Proving Temple's hypothesis for ¹Σ⁺, ³Σ⁺ and ³Π in LiHe₃⁷⁺ (line with spacings R, 3R/2 and R, R = 1 bohr)

Two electrons move in the continuum around fixed nuclei: He(1), Li, He(2) and He(3) lie on a line in that order, with spacings R, 3R/2 and R, where R = 1. In atomic units Ĥ = h₁ + h₂ + 1/r₁₂, with h = −∇²/2 − 2/r_He(1) − 3/r_Li − 2/r_He(2) − 2/r_He(3). Energies omit the nuclear repulsion, 4/1 + 6/1 + 6/1.5 + 4/2.5 + 6/2.5 + 4/3.5 ≈ 19.143. The point group is C∞v, of whose rotations about the z axis only multiples of 45° are used to sort the states. In each of the sectors ¹Σ⁺ (totally symmetric), ³Σ⁺ and ³Π (transforming like x), the levels are E₀ ≤ E₁ ≤ …, with each multiplet counted once. How much repulsion must a bound on E₁ keep for Temple's inequality to bound E₀?

Bounds are rounded outwards (lower ones and ρ down, upper ones up). Gaps and widths come from the printed numbers, and the gaps are rounded up.

For a normalized ψ of K symmetrized correlated Gaussians, λ = ⟨Ĥ⟩ is an upper bound and r = (Ĥ − λ)ψ is the residual. If λ < ρ ≤ E₁, then (Ĥ − E₀)(Ĥ − ρ) ≥ 0, which gives Temple's E₀ ≥ λ − ‖r‖²/(ρ − λ). Even with half its kinetic energy, h is certified to stay above −15.5. So with T the electrons' kinetic energy and any s > 0, Ĥ + c ≥ (T + s)/2 for c = 31 + s/2. Dividing the product by Ĥ + c discounts the residual's short wavelengths, and gives the weighted bound E₀ ≥ λ − μ(ρ + c)/(ρ − λ) for a certified μ ≥ 2⟨r|(T + s)⁻¹|r⟩. Both norms are rounded up far enough to cover the rounding of λ.

The states of h below −1.92 are counted by the eigenvalues above 1 of its Birman–Schwinger kernel. Expanding that in 2024 Sturmians, with a bound on the rest, shows that eigenvalue number 27 is at most 0.974, so there are only 26: 10×σ + 5×π + 2×δ + φ. Gaussian orbitals |i⟩ approximate those, and 3×σ + 2×π more, marked °, allow for correlation. Bounds on their residuals prove h ≥ Σ eᵢ|i⟩⟨i| − 1.92(1 − P), where P projects on all 33. These are the main ones used below, with their radius about the centre of charge, their mean inverse distance from each kind of centre (which shows where they sit) and their e:

orbital | √⟨r²⟩ | ⟨1/r_He(1)⟩ | ⟨1/r_Li⟩ | ⟨1/r_He(2)⟩ | ⟨1/r_He(3)⟩ | e
1σ | 0.929 | 1.10 | 2.94 | 0.66 | 0.40 | −8.699
2σ | 1.27 | 0.45 | 0.66 | 2.01 | 1.25 | −6.789
3σ | 1.65 | 1.92 | 1.14 | 0.57 | 0.55 | −5.677
4σ | 1.72 | 0.60 | 0.78 | 1.12 | 1.57 | −4.862
1π | 1.4 | 0.69 | 0.97 | 0.67 | 0.44 | −4.430
2π | 1.8 | 0.54 | 0.64 | 0.78 | 0.65 | −3.643
6σ | 2.3 | 0.51 | 0.54 | 0.57 | 0.60 | −2.929
7σ | 2.1 | 0.73 | 0.73 | 0.71 | 0.55 | −2.884
3π | 2.3 | 0.58 | 0.58 | 0.54 | 0.53 | −2.774
4π | 2.5 | 0.43 | 0.53 | 0.45 | 0.39 | −2.488
5π | 3.0 | 0.39 | 0.44 | 0.50 | 0.43 | −2.181
7π° | 2.0 | 0.76 | 1.32 | 0.55 | 0.38 | −1.201

Without repulsion a configuration has its bare energy, the sum of its e. A state with an electron outside P is only known to lie above −8.699 − 1.92 = −10.619, a ceiling on every bound from these orbitals. Bazley's projection restores part of the repulsion: by Cauchy–Schwarz, 1/r₁₂ is at least the operator that is (Q r₁₂ Q)⁻¹ on a set Q of configurations and 0 elsewhere, so that replacement lowers every level. A bound is set either by an eigenvalue of the matrix inside Q or by something left outside. Q starts from the lowest two configurations. Each later step adds the lowest one outside if that holds the bound down, and otherwise the one that gains most at that step. The first few give a certificate: with their bare energies D on a diagonal and a rounded matrix M ≥ Q r₁₂ Q, completing squares in D + M⁻¹ − x leaves as many negative ones as there are eigenvalues below x. That is done with the exact M⁻¹ and shown rounded, without terms under 0.0005, and rounding M and x can leave it a little below the table's row for the same configurations. The conclusions use each table's last row, and not these short certificates. Each table also shows how far below λ the two bounds on E₀ fall with that ρ, rounded up.

¹Σ⁺ has 13·14/2 (σ⊗σ) + 7·8/2 (π⊗π) + 2·3/2 (δ⊗δ) + 1·2/2 (φ⊗φ) = 123 configurations. With K = 256 (31 s), λ = −15.726362, ‖r‖² = 0.505, s = 5, c = 33.5 and μ = 2.07×10⁻⁵.

added to Q | its bare energy | ρ set by | ρ | ρ − λ | Temple gap | weighted gap
nothing |  | 1σ 2σ | −15.488 | 0.238362 | 2.12 | 0.001565
(1σ)² | −8.699 − 8.699 = −17.398 | 1σ 2σ | −15.488 | 0.238362 | 2.12 | 0.001565
1σ 2σ | −8.699 − 6.789 = −15.488 | Q's matrix | −14.920 | 0.806362 | 0.627 | 0.000477
1σ 4σ | −8.699 − 4.862 = −13.561 | Q's matrix | −14.894 | 0.832362 | 0.607 | 0.000463
(2σ)² | −6.789 − 6.789 = −13.578 | Q's matrix | −14.887 | 0.839362 | 0.602 | 0.000460
1σ 3σ | −8.699 − 5.677 = −14.376 | Q's matrix | −14.883 | 0.843362 | 0.599 | 0.000457
2σ 3σ | −6.789 − 5.677 = −12.466 | Q's matrix | −14.880 | 0.846362 | 0.597 | 0.000456
all 123 |  | Q's matrix | −14.853 | 0.873362 | 0.579 | 0.000442

Dropping the repulsion already gives ρ > λ. For the first three, with x = −14.896:

rows of M | rows of M⁻¹, to four decimals | diagonal of D + M⁻¹ − x
0.750  −0.130  −0.146 | 1.3787  0.1259  0.1211 | −1.1233
−0.130  1.808  −0.400 | 0.1259  0.5892  0.1223 | −0.0028
−0.146  −0.400  2.078 | 0.1211  0.1223  0.5133 | 1.8483

The quadratic form is about 1.848(v₃ + 0.066v₁ + 0.066v₂)² − 1.131(v₁ − 0.104v₂)² + 0.0014v₂². Outside Q nothing is below 1σ 3σ at −14.376, so E₁ ≥ −14.896, against the table's −14.894.

³Σ⁺ has 13·12/2 (σ⊗σ) + 7·6/2 (π⊗π) + 2·1/2 (δ⊗δ) = 100 configurations. With K = 256 (30 s), λ = −14.901086, ‖r‖² = 0.501, s = 5, c = 33.5 and μ = 2.48×10⁻⁵.

added to Q | its bare energy | ρ set by | ρ | ρ − λ | Temple gap | weighted gap
nothing |  | 1σ 3σ | −14.376 | 0.525086 | 0.955 | 0.000904
1σ 2σ | −8.699 − 6.789 = −15.488 | 1σ 3σ | −14.376 | 0.525086 | 0.955 | 0.000904
1σ 3σ | −8.699 − 5.677 = −14.376 | Q's matrix | −13.638 | 1.263086 | 0.397 | 0.000390
1σ 7σ | −8.699 − 2.884 = −11.583 | Q's matrix | −13.631 | 1.270086 | 0.395 | 0.000388
3σ 4σ | −5.677 − 4.862 = −10.539 | Q's matrix | −13.625 | 1.276086 | 0.393 | 0.000387
1σ 6σ | −8.699 − 2.929 = −11.628 | Q's matrix | −13.621 | 1.280086 | 0.392 | 0.000386
2σ 3σ | −6.789 − 5.677 = −12.466 | Q's matrix | −13.618 | 1.283086 | 0.391 | 0.000385
all 100 |  | Q's matrix | −13.584 | 1.317086 | 0.381 | 0.000376

Dropping the repulsion already gives ρ > λ. For the first three, with x = −13.632:

rows of M | rows of M⁻¹, to four decimals | diagonal of D + M⁻¹ − x
1.885  −0.228  −0.025 | 0.5416  0.0903  0.0143 | −1.3144
−0.228  1.394  −0.171 | 0.0903  0.7400  0.0637 | −0.0040
−0.025  −0.171  2.022 | 0.0143  0.0637  0.5001 | 2.5491

The quadratic form is about 2.549(v₃ + 0.006v₁ + 0.025v₂)² − 1.314(v₁ − 0.068v₂)² + 0.0005v₂². Outside Q nothing is below 1σ 4σ at −13.561, so E₁ ≥ −13.632, against the table's −13.631.

³Π has 13·7 (σ⊗π) + 7·2 (π⊗δ) + 2·1 (δ⊗φ) = 107 configurations. With K = 256 (46 s), λ = −12.34988, ‖r‖² = 0.424, s = 10, c = 36 and μ = 6.20×10⁻⁵. This ψ also reaches ³Φ, which Bazley's bound puts above −10.619.

added to Q | its bare energy | ρ set by | ρ | ρ − λ | Temple gap | weighted gap
nothing |  | 1σ 2π | −12.342 | 0.00788 | 53.9 | 0.18615
1σ 1π | −8.699 − 4.430 = −13.129 | 1σ 2π | −12.342 | 0.00788 | 53.9 | 0.18615
1σ 2π | −8.699 − 3.643 = −12.342 | Q's matrix | −11.812 | 0.53788 | 0.789 | 0.00279
1σ 5π | −8.699 − 2.181 = −10.880 | Q's matrix | −11.800 | 0.54988 | 0.772 | 0.00273
1σ 7π° | −8.699 − 1.201 = −9.900 | Q's matrix | −11.793 | 0.55688 | 0.762 | 0.00270
1σ 4π | −8.699 − 2.488 = −11.187 | Q's matrix | −11.787 | 0.56288 | 0.754 | 0.00267
1σ 3π | −8.699 − 2.774 = −11.473 | Q's matrix | −11.784 | 0.56588 | 0.750 | 0.00266
all 107 |  | Q's matrix | −11.768 | 0.58188 | 0.729 | 0.00259

Dropping the repulsion already gives ρ > λ. For the first three, with x = −11.801:

rows of M | rows of M⁻¹, to four decimals | diagonal of D + M⁻¹ − x
1.438  −0.265  −0.050 | 0.7148  0.1004  0.0255 | −0.6132
−0.265  1.990  −0.404 | 0.1004  0.5308  0.0733 | −0.0102
−0.050  −0.404  2.992 | 0.0255  0.0733  0.3446 | 1.2656

The quadratic form is about 1.266(v₃ + 0.020v₁ + 0.058v₂)² − 0.614(v₁ − 0.161v₂)² + 0.0014v₂². Outside Q nothing is below 1σ 3π at −11.473, so E₁ ≥ −11.801, against the table's −11.800.

Below, E₀ is enclosed by λ and the smallest gap. Separate Ritz calculations bound E₁ from above. The width of E₀'s enclosure is given relative to the ionization energy (the ion's ground energy, from a separate trial function, less this level's upper bound: −8.691 + 15.726 = 7.035 for ¹Σ⁺, −8.691 + 14.901 = 6.210 for ³Σ⁺, −8.691 + 12.349 = 3.658 for ³Π).

sector | leading configurations of E₀ → E₁ (uncertified) | E₀ | width | E₁ | E₁ − E₀
¹Σ⁺ | (1σ)² (94%) → 1σ 2σ (94%) | [−15.726804, −15.726362] | 0.0063% | [−14.853, −14.820] | [0.873, 0.907]
³Σ⁺ | 1σ 2σ (99%) → 1σ 3σ (95%) | [−14.901462, −14.901086] | 0.0061% | [−13.584, −13.536] | [1.317, 1.366]
³Π | 1σ 1π (94%) → 1σ 2π (93%) | [−12.35247, −12.34988] | 0.071% | [−11.768, −11.739] | [0.581, 0.614]

The second Ritz value of ψ's Gaussians, −13.527 in ³Σ⁺, is above E₁ and would be a false ρ. The lowest triplet is ³Σ⁺, as the same methods give ³Π ≥ −12.35247, ³Δ ≥ −11.065 and at least −10.619 in every other sector.